Error bounds on the spin population of C4 in the phenylthiyl radical

The phenylthiyl radical, C₆H₅S, is the planar ring C(S)–CH–CH–CH–CH–CH, numbered 1 to 6 in that order, with S7 on C1. The ring atoms lie on a circle in the yz plane, with z pointing from its centre to C1 and numbers increasing from +z towards +y, and outside bonds are radial. Its bonds, and their symmetric copies, are C1–C2 = 1.42, C2–C3 = 1.39, C3–C4 = 1.40, C1–S7 = 1.73 and C–H = 1.09 Å. Ĥ is the Coulomb Hamiltonian of 7 π electrons (50 more are frozen) in 7 orbitals: π₁² π₂² π₃² π₄¹ of Hartree–Fock (ROHF) in cc-pVDZ, and the 3 virtual π combinations closest to the STO-3G space. Its rounded integrals define a finite-basis problem, not the continuum one. Energies are in mEh, with totals counted from E(ROHF) = −627.650 Eh. The spin-averaged Fock levels are π₁ −520 (21% on C1), π₂ −377, π₃ −351, π₄ −177 (87% on S7), π₅ 224 (34% on C4), π₆ 230 and π₇ 447. Percentages are uncertified weights of orbitals on atoms and, below, of vectors in excitations i → a of the ROHF determinant (only the largest are listed).

ψ is the lowest of 404 ²B₁ states (in C₂v), and A is the spin population of C4, n↑ − n↓ on that atom for the largest S_z. Operators are projected on these states. Atomic orbitals are the valence STO-3G functions, projected on the active orbitals and Löwdin-orthogonalized. Enclose ⟨A⟩ in ψ from the means E, a and standard deviations σ, Δ of Ĥ, A in trial states φ: configuration interaction truncated by excitation rank. A sharp floor under the second level may be used. Bounds are rounded outwards. Widths are taken from the printed bounds; other table entries, intermediate steps and diagnostics use unrounded values.

As an exception, ratios quoted in the text come from the printed numbers. Bounds on sin θ are rounded up, and the worst-case cos θ down.

The one-electron matrix of n↑ has the rounded eigenvalues 0 (×6), 1. Filling the unrounded ones from either end with 4 up spins and 3 down spins gives A₋ = −1 ≤ A ≤ A₊ = 1. The determinant's Δ² = 0.433² is 39% π₂ → π₅, 20% π₂ → π₇ and 16% π₁ → π₅, and its σ² = 224² is 16% π₂ π₃ → π₅ π₆, 13% π₁ π₃ → π₆ π₇ and 13% π₃² → π₆². The second ²B₁ level (46% π₂ → π₄), rounded down, is β = 70. A verified Cholesky factorization of Ĥ − β plus a rank-one term proves that only ψ lies below it (this step needs the whole matrix, and is not timed below).

Write ψ = φ cos θ + χ sin θ, with χ ⊥ φ. Any admixture of levels above β adds to the spread of φ's energy, so (Temple, Eckart) tan θ ≤ σ/(β − E), which for CISD is 75.34/(70 + 63.5): at worst, sin θ = 0.492 and cos θ = 0.8705. If B ⪰ 0 has mean b in φ, Cauchy–Schwarz gives ⟨B⟩ ≥ ⟨ψ|B|φ⟩²/b ≥ (b cos θ − Δ sin θ)²/b for a positive bracket (Weinhold). Here a = 0.094 and Δ = 0.5114. For B = A + 1 the bracket is 1.094×0.8705 − 0.5114×0.492 = 0.701, so ⟨A⟩ ≥ −1 + 0.701²/1.094 ≈ −0.56. For B = 1 − A the bracket is 0.906×0.8705 − 0.5114×0.492 = 0.537, so ⟨A⟩ ≤ 1 − 0.537²/0.906 ≈ 0.69.

The same steps for each trial state, with the milliseconds taken to find it, give:
φ | dimension | ms | E | σ | a | Δ | sin θ ≤ | lower | upper
ROHF | 1 | <0.1 | 0.0 | 224 | 0.033 | 0.433 | 0.955 | A₋ | A₊
CIS | 15 | 0.2 | −3.8 | 222 | 0.110 | 0.480 | 0.949 | A₋ | A₊
CISD | 89 | 0.6 | −63.5 | 75.3 | 0.094 | 0.511 | 0.492 | −0.56 | 0.69
CISDT | 239 | 3 | −65.2 | 63.4 | 0.111 | 0.521 | 0.425 | −0.45 | 0.62
CISDTQ | 361 | 6 | −67.9 | 10.2 | 0.110 | 0.524 | 0.0739 | 0.02 | 0.20
CISDTQ5 | 399 | 8 | −67.9 | 7.72 | 0.110 | 0.524 | 0.0559 | 0.04 | 0.18

⟨A⟩ is positive, as CISDTQ is the first to prove. The width at CISDTQ5 is 181% of 0.0775, the distance from ROHF's 0.0327 to the uncertified true 0.1102.

Diagonalization (uncertified) gives E₀ = −67.91 and ⟨A⟩ = 0.1102, and locates the slack. For some of the trial states, the table compares the bound on sin θ that an exact E₀ would allow with the true value, and then shows what the error χ is made of and how much it changes ⟨A⟩:
φ | E − E₀ | Eckart's √((E − E₀)/(β − E₀)) | true sin θ | χ | unsigned cosine of χ and (A − a)φ | linear term, sin 2θ ⟨χ, Aφ⟩ | ⟨A⟩ − a
CISD | 4.4 | 0.18 | 0.067 | 43% quadruples | 0.23 | 0.015 | 0.016
CISDT | 2.7 | 0.15 | 0.046 | 89% quadruples | 0.019 | −0.00091 | −0.0011
CISDTQ | 0.046 | 0.019 | 0.0046 | 53% 5-fold excitations | 0.068 | 0.00033 | 0.00033
CISDTQ5 | 0.024 | 0.014 | 0.0031 | 98% 6-fold excitations | 0.0097 | −3.1×10⁻⁵ | −3.3×10⁻⁵

At CISDT, the bound on sin θ is 9.2 times the truth: it allows for an error only 138 above E₀, while the root-mean-square excitation is 1370. For CISDT, (A − a)φ is 91% singles and χ mainly quadruples, and taking the two as parallel overstates the linear term 53-fold.

With CISDTQ5's sin θ ≤ 0.0559, the same quantity at some other places (* averaged over equivalent places) is bounded too:
place | range | ROHF | a | Δ | lower | upper
C1 | [−1, 1] | 0.013 | −0.074 | 0.388 | −0.120 | −0.027
C2* | [−1, 1] | 0.042 | 0.110 | 0.376 | 0.064 | 0.155
C3* | [−1, 1] | 0.001 | −0.048 | 0.312 | −0.086 | −0.009
S7 | [−1, 1] | 0.869 | 0.839 | 0.385 | 0.790 | 0.880

This proves the order {C1, C3} < {C4, C2} < S7.